Weighted cluster bounds for the Hubbard model on the hyperhoneycomb lattice at n = 1

Spin-½ electrons move on an infinite three-dimensional lattice with sites A, B, C and D in each cell. Each cell's bonds, with the far end's cell offset in brackets, are of two types:
  α (zigzag chains): A–B, C–D, B–A(1,0,0), D–C(0,1,0)
  β (between chains): B–C, D–A(0,0,1)
Each site has three bonds.

  H = −Σ_bonds t T_ij + Σ_sites (U/2) q_i²,

with T_ij = Σ_σ (c†_iσ c_jσ + h.c.) and q_i = n_i − 1. Here t = 1 and U = 12. There is n = 1 electron per site, and e is the ground-state energy per site. How well do clusters of 2 to 8 sites, and stars, bound e from below?

Bounds are rounded outwards (lower ones down, upper ones up), and levels are rounded down unless marked “about”. Unless stated otherwise, gaps and percentages come from the printed numbers.

Single bonds. Sharing each site's terms equally among its bonds writes H as a sum of two-site operators h.
  α, 4 per cell: h = −T_12 + 2(q_1² + q_2²). Its covalent and even ionic singlets form [[0, −2], [−2, 4]]. With N = 0 to 4 electrons the lowest levels are 4, 1, 2 − 2√2 ≥ −0.8285, 1 and 4.
  β, 2 per cell: the same h as α.
The minima add, so e ≥ [4 × (−0.8285) + 2 × (−0.8285)]/4 ≥ −1.2428.

Stars. Give each site its own terms and half of each of its bonds. Its neighbours then enter through a single orbital 2, with hopping ½√(Σt²).
  Σt² = 3 × 1², so h = −√0.75 T_12 + 6 q_1², with lowest levels 6, 3 − 0.5√39 ≥ −0.1225, 3 − 2√3 ≥ −0.4642, 3 − 0.5√39 ≥ −0.1225 and 6 for N = 0 to 4.
So e ≥ 4 × (−0.4642)/4 = −0.4642.

Upper bounds come from trial states. Uncorrelated sites, filled at random so as to minimize just the on-site terms, have energy 0. A Hartree–Fock state (local spins up to 0.48, hardly any net spin) gives e ≤ −0.2459. Separate rods holding 5/6 of the bonds, in matrix-product states of bond dimension 120, give e ≤ −0.2530. A gap is the distance from a lower bound to −0.2530, relative to the energy 0.2530 gained over the uncorrelated sites.

Anderson's clusters. Averaging a ground state over the lattice's symmetries keeps its energy and gives equivalent terms equal means. All sites are equivalent. So if a cluster operator h has the same total coefficient, for each type of term, as one cell of H, then 4e = ⟨h⟩, which is at least the lowest level λ of h over all sectors of particle number and Sᶻ. Particle–hole symmetry makes a chemical potential unnecessary. A cluster's means refer to the lowest state of h, or to a mixture if there are several. The table gives the lower bound on e when each total is shared equally, and when the shares are optimized. Sites are named by position, so B100 is site B of cell (1,0,0).
row | sites | shape | bonds | largest sector | equal weights | optimized | gap | seconds
(a) | A000 B000 C000 | path | 1α 1β | 9 | −0.9009 | −0.6950 | 175% | <0.1
(b) | A000 B000 C000 A100 | star | 2α 1β | 36 | −0.6017 | −0.4143 | 64% | <0.1
(c) | B000 C000 D000 B010 C010 | path | 2α 2β | 100 | −0.6660 | −0.5187 | 105% | <0.1
(d) | A000 B000 C000 D000 A100 | tree | 3α 1β | 100 | −0.6050 | −0.4009 | 58% | <0.1
(e) | B001 C100 D100 A101 B101 C110 | tree | 4α 1β | 400 | −0.6031 | −0.3705 | 46% | 0.1
(f) | A000 B000 C000 D000 A010 B010 C010 | path | 4α 2β | 1225 | −0.5864 | −0.5027 | 99% | 0.6
(g) | B001 C001 C100 D100 A101 B101 C110 | tree | 4α 2β | 1225 | −0.5696 | −0.3639 | 44% | 1
(h) | B001 C001 C100 D100 A101 B101 C101 C110 | tree | 4α 3β | 4900 | −0.5677 | −0.3595 | 42% | 4
(i) | A001 B001 C001 C100 D100 A101 B101 C110 | tree | 5α 2β | 4900 | −0.5392 | −0.3465 | 37% | 8
With equal weights (c), (d) and (e) each lose to some smaller cluster. Optimized, (b) with 4 sites beats every equal-weight row.

Number the sites as listed, from 1. Row (a) has bonds α 12, β 23. Its optimized weights round to
  h = −4 T_12 − 2 T_23 + 5.41 q_1² + 18.66 q_2² − 0.07 q_3².
With 0, 1, 2, … electrons the lowest levels are about 24.00, 4.04, −2.784, −2.780, −2.784, 4.04, 24.00. The proved minimum gives e ≥ −2.7836/4 = −0.6959. A separate certificate, not shown, has less rounded coefficients, and its own minimum over all particle numbers gives −0.6950.

Row (d) has bonds α 12 25 34, β 23. Its optimized weights round to
  h = −3.75(T_12 + T_25)/2 − 0.25 T_34 − 2 T_23 + 1.97(q_1² + q_5²)/2 + 19.3 q_2² + 2.78 q_3² − 0.05 q_4².
The levels are about 24.00, 4.09, 0.56, −0.80, −1.607, −1.603, −1.607, −0.80, 0.56, 4.09, 24.00. The proved minimum gives e ≥ −1.6068/4 = −0.4017. A separate certificate with less rounded coefficients gives −0.4009.

Row (e) has bonds α 14 23 36 45, β 34. Its optimized weights round to
  h = −4(T_14 + T_23 + T_36 + T_45)/4 − 2 T_34 + 1.75(q_1² + q_2² + q_5² + q_6²)/4 + 22.25(q_3² + q_4²)/2.
The levels are about 24.00, 10.72, 0.68, −0.05, −0.80, −1.12, −1.482, −1.12, −0.80, −0.05, 0.68, 10.72, 24.00. The proved minimum gives e ≥ −1.4819/4 ≥ −0.3705.

Row (h) has bonds α 15 34 48 56, β 12 45 67. In its certificate, h is the sum over rows of the coefficient times the average of the operators.
operators | equal share | mean at equal shares (uncertified) | optimized coefficient, rounded
T_ij on α bonds, total −4:
  T_15, T_56 | 1/2 | 0.78 | −2.53
  T_34, T_48 | 1/2 | 0.82 | −1.47
T_ij on β bonds, total −2:
  T_12, T_67 | 2/3 | 0.59 | −0.22
  T_45 | 1/3 | 0.29 | −1.78
q_i², total 24:
  q_1², q_6² | 1/4 | 0.09 | 2.29
  q_2², q_7² | 1/4 | 0.03 | −0.01
  q_3², q_8² | 1/4 | 0.07 | 0.62
  q_4² | 1/8 | 0.13 | 8.26
  q_5² | 1/8 | 0.13 | 12.84
The levels are about 24.00, 10.31, 1.90, 0.44, −0.59, −1.17, −1.433, −1.439, −1.438, −1.439, −1.433, −1.17, −0.59, 0.44, 1.90, 10.31, 24.00. The proved minimum gives e ≥ −1.4391/4 ≥ −0.3598. A separate certificate with less rounded coefficients gives −0.3595. Equal weights let ⟨T_12⟩ exceed ⟨T_45⟩ by 0.30, and the optimum brings both to about 0.40.

Reweighting (h) gains 0.2082, or 66% of its gap at equal weights. By the unrounded bounds of separate runs, reweighting only q_i² gives 52% of that gain and only T_ij gives 5%.

The gap 0.1065 of (h) splits among the terms of H by the difference of their uncertified means:
term | coefficient per site | mean in the bound | in the best trial state | part of the gap
T_ij on α bonds | −1 | 0.5355 | 0.2821 | 0.2534
T_ij on β bonds | −0.5 | 0.3969 | 0.4123 | −0.0077
q_i² | 6 | 0.0624 | 0.0392 | −0.1392

Result: −0.3465 ≤ e ≤ −0.2530, a gap of 37%. The lower bound comes from row (i), by a separate certificate that is not shown. The best mean-field energy found, −0.2459, is too high by 0.0071 to 0.1006.